A strict-correlation bound on the ground state of three electrons hopping on 10 sites of a simple cubic lattice

A finite lattice model has three spin-polarized electrons, at most one per site. The sites are A (1,0,0), B (2,0,0), C (1,1,0), D (2,1,0), E (0,0,1), F (1,0,1), G (2,0,1), H (1,1,1), J (2,1,1), K (1,0,2). The screened pair energy 120 exp(−r/3)/r is rounded to w = 86, 53, 39, 31, 25, 22 at squared distances r² = 1, 2, 3, 4, 5, 6. With n_i counting the particles on site i, the Hamiltonian is Ĥ = T + W, where W is the total repulsion and T hops with amplitude −t = −5 along the bonds AB, AC, AF, BD, BG, CD, CH, DJ, EF, FG, FH, FK, GJ, HJ. E₀ is its lowest eigenvalue.

Bounds are rounded outwards (lower ones down, upper ones up). Gaps come from the printed numbers.

The pair energies are
   B  C  D  E  F  G  H  J  K
A 86 86 53 53 86 53 53 39 31
B    53 86 25 53 86 39 53 25
C       86 39 53 39 86 53 25
D          22 39 53 53 86 22
E             86 31 53 25 53
F                86 86 53 86
G                   53 86 53
H                      86 53
J                         39

Upper bounds. Without hopping, the best configuration (list of occupied sites) is DEK, with repulsion 22 + 22 + 53 = 97, so E₀ ≤ 97. A trial vector from diagonalizing 120 states gives E₀ ≤ 91.06, with ⟨n⟩ = A 0.01, B 0.20, C 0.04, D 0.72, E 0.99, F 0.02, G 0.01, H 0.002, J 0.04, K 0.99 (rounding makes them total 3.02). Gaps are relative to the 5.94 that hopping gains.

Lower bounds. For any potential u, Ĥ = (T + Σ u_i n_i) + (W − Σ u_i n_i). The first part describes free fermions, and is at least the sum of its lowest filled levels, which are rounded down here. The second is classical, and is at least its minimum over the 120 configurations.
1. Take u = 0. The filled levels sum to −15.50 − 7.74 − 5.00 = −28.24. The classical minimum is 97, at DEK. So E₀ ≥ 68.76 (gap 375%).
2. Take the mean field of the trial occupations, Σ_{j≠i} w_ij ⟨n_j⟩, rounded and shifted: u = (76, 49, 70, 0, 9, 145, 76, 91, 70, 9). The filled levels sum to −1.23 + 8.63 + 9.00 = 16.40. The classical minimum is 159 − 285 = −126, at CFJ. So E₀ ≥ −109.60 (gap 3378%).
3. Maximize over u, which is Kohn–Sham theory with the strictly correlated functional, and round: u = (8.5, 2.5, 4.5, 0, 1, 51, 8.5, 18.5, 4.5, 1). The filled levels sum to −9.50 − 0.16 + 0.99 = −8.67. The classical minimum is 109 − 14 = 95, at AJK (tied with BCK, BEH, BEJ, BHK, CEG, DEF, DEK and DFK). So E₀ ≥ 86.33 (gap 80%).

Before u is rounded, mixtures of the free ground states and of the classical minima share one density, A 0.13, B 0.30, C 0.27, D 0.43, E 0.70, F 0.03, G 0.13, H 0.03, J 0.27, K 0.70 (uncertified; rounding makes them total 2.99). The gap of 4.73 has two sources: the trial vector lies 2.49 above step 3's sum of levels and 2.24 above its classical minimum. Eight of the vector's likeliest configurations are
configuration | repulsion W | Σu | W − Σu above its minimum | probability
DEK | 22 + 22 + 53 = 97 | 2 | 0 | 0.697
BEK | 25 + 25 + 53 = 103 | 4.5 | 3.5 | 0.194
CEK | 39 + 25 + 53 = 117 | 6.5 | 15.5 | 0.035
EJK | 25 + 53 + 39 = 117 | 6.5 | 15.5 | 0.035
DEF | 22 + 39 + 86 = 147 | 52 | 0 | 0.0078
DFK | 39 + 22 + 86 = 147 | 52 | 0 | 0.0078
AEK | 53 + 31 + 53 = 137 | 10.5 | 31.5 | 0.0049
EGK | 31 + 53 + 53 = 137 | 10.5 | 31.5 | 0.0049

Changing the hopping, with u optimized anew and each gap relative to that hopping's gain:
t | E₀ ≥, with u = 0 | E₀ ≥, best u | E₀ ≤ | gap
2 | 85.7 | 94.91 | 95.86 | 83%
5 | 68.7 | 86.33 | 91.06 | 80%
15 | 12.2 | 41.94 | 57.82 | 41%
50 | −185.4 | −144.73 | −122.87 | 9.9%
200 | −1032.4 | −987.82 | −963.24 | 2.3%